Anharmonic zero-point energy of singlet HCI

In dimensionless normal coordinates q ∈ ℝ³, without rotational and Coriolis terms, model singlet HCI by H = Σωᵢ(pᵢ² + qᵢ²)/2 + V₃ + V₄ + 3Σqᵢ⁶, with pᵢ = −i∂ᵢ. In cm⁻¹, ω₁ = 2927 (C–H stretch), ω₂ = 1072 (bend) and ω₃ = 588 (C–I stretch), and

V₃ = −340q₁³ + 298q₁q₂² − 122q₁q₂q₃ − 31q₂³ − 32q₃³,
V₄ = 50q₁⁴ − 167q₁²q₂² + 55q₁²q₂q₃ − 4.6q₁²q₃² + 17q₂⁴ + 6.7q₂²q₃² + 2.7q₃⁴.

These are the leading terms, rounded, of a fit to B3LYP/def2-TZVPP gradients, and the sextic wall is added by hand. Bound the lowest eigenvalue E. All claims are about this model, not about experiment.

Bounds, including any figure marked "at least", are rounded outwards (lower ones down, upper ones up), and the threshold for t is rounded up. Widths and percentages come from the printed numbers.

The wall is needed. Without it, the potential along q = t(1, 1, 0) is 1999.5t² − 73t³ − 100t⁴, negative beyond t = 4.13, so a wave packet moved out there has arbitrarily low energy.

The harmonic ground state has energy 2293.5, plus ¾(50 + 17 + 2.7) + ¼(−167 − 4.6 + 6.7) = 11.05 from V₄ and 16.875 from the wall. So E ≤ 2321.425. At second order, V₃'s mean slopes lower this by 361²/5854 + 46.5²/2144 + 48²/1176 = 25.23, and its three-quantum states by 15.32 (9.87 from q₁³). The result, 2280.88, is no bound.

For polynomials Wᵢ(q), ‖(∂ᵢ + Wᵢ)ψ‖² ≥ 0 says that pᵢ² ≥ ∂ᵢWᵢ − Wᵢ². So E ≥ L if the potential plus Σωᵢ(∂ᵢWᵢ − Wᵢ²)/2 − L is a sum of squares. A semidefinite program finds W and a Gram matrix of size 20, which are then made exact and checked. The slack is the distance from L to the best upper bound, 2283.42, relative to the 38.0 by which the harmonic state lies above that.

terms in Wᵢ | coefficients | L | slack | time
linear | 12 | 1652.6 | 1660% | 100 ms
linear, and qᵢ², qᵢ³ | 18 | 1974.0 | 814% | 100 ms
any quadratic (without qᵢ³) | 30 | 1914.4 | 971% | 100 ms
cubic in qᵢ and one other mode | 48 | 2246.4 | 97% | 100 ms
any cubic | 60 | 2273.7 | 26% | 200 ms

Ritz's method gives E ≤ 2296.70 with up to 2 quanta (10 states), 2283.74 with up to 4 quanta (35 states), 2283.48 with up to 6 quanta (84 states) and 2283.42 with up to 14 quanta (680 states).

The last certificate's largest terms are

W₁ ≈ 0.995q₁ − 0.112q₁² − 0.089 + 0.05q₂² − 0.031q₁q₂²
W₂ ≈ 0.994q₂ + 0.135q₁q₂ − 0.069q₁²q₂ − 0.036q₁q₃ − 0.03
W₃ ≈ 1.012q₃ − 0.05q₃² − 0.05 − 0.029q₁q₂ − 0.026q₂

To first order, −340q₁³ calls for 3·(−340)/8781 = −0.12 as the coefficient of q₁² in W₁; the optimum has −0.11. The dual program is a relaxation: it minimizes the energy over moments of q that obey just these inequalities. The next table gives the fall in L when one Wᵢ alone is kept linear, and uncertified moments for linear W / cubic W / the best Ritz state.

mode | loss | ⟨q⟩ | ⟨q²⟩ | ⟨q⁴⟩
1 (2927) | 240 | −0.076 / 0.122 / 0.117 | 0.653 / 0.538 / 0.528 | 5.42 / 0.83 / 0.86
2 (1072) | 17 | 0.040 / 0.042 / 0.040 | 1.055 / 0.505 / 0.500 | 13.07 / 0.78 / 0.74
3 (588) | 14 | 0.003 / 0.071 / 0.066 | 0.806 / 0.492 / 0.482 | 2.76 / 0.72 / 0.68

Of the first row's slack, the second row (one-mode terms) removes 51%, and the fourth (those and pairs of modes) 94%. For this model of singlet HCI, 2273.7 ≤ E ≤ 2283.42, a width of 0.43% of E. The harmonic value 2293.5 is too high by at least 10, and the second-order one is not excluded. With the wall raised from 3, the same methods give [2294, 2315] (width 21) at 9 and [2355, 2395] (width 40) at 30.

Gaps and ratios use the printed bounds unless stated. Intermediate decimals and uncertified values are each rounded from full precision. The final lower bound is the row 'any cubic', and needs its whole certificate, not just the terms printed.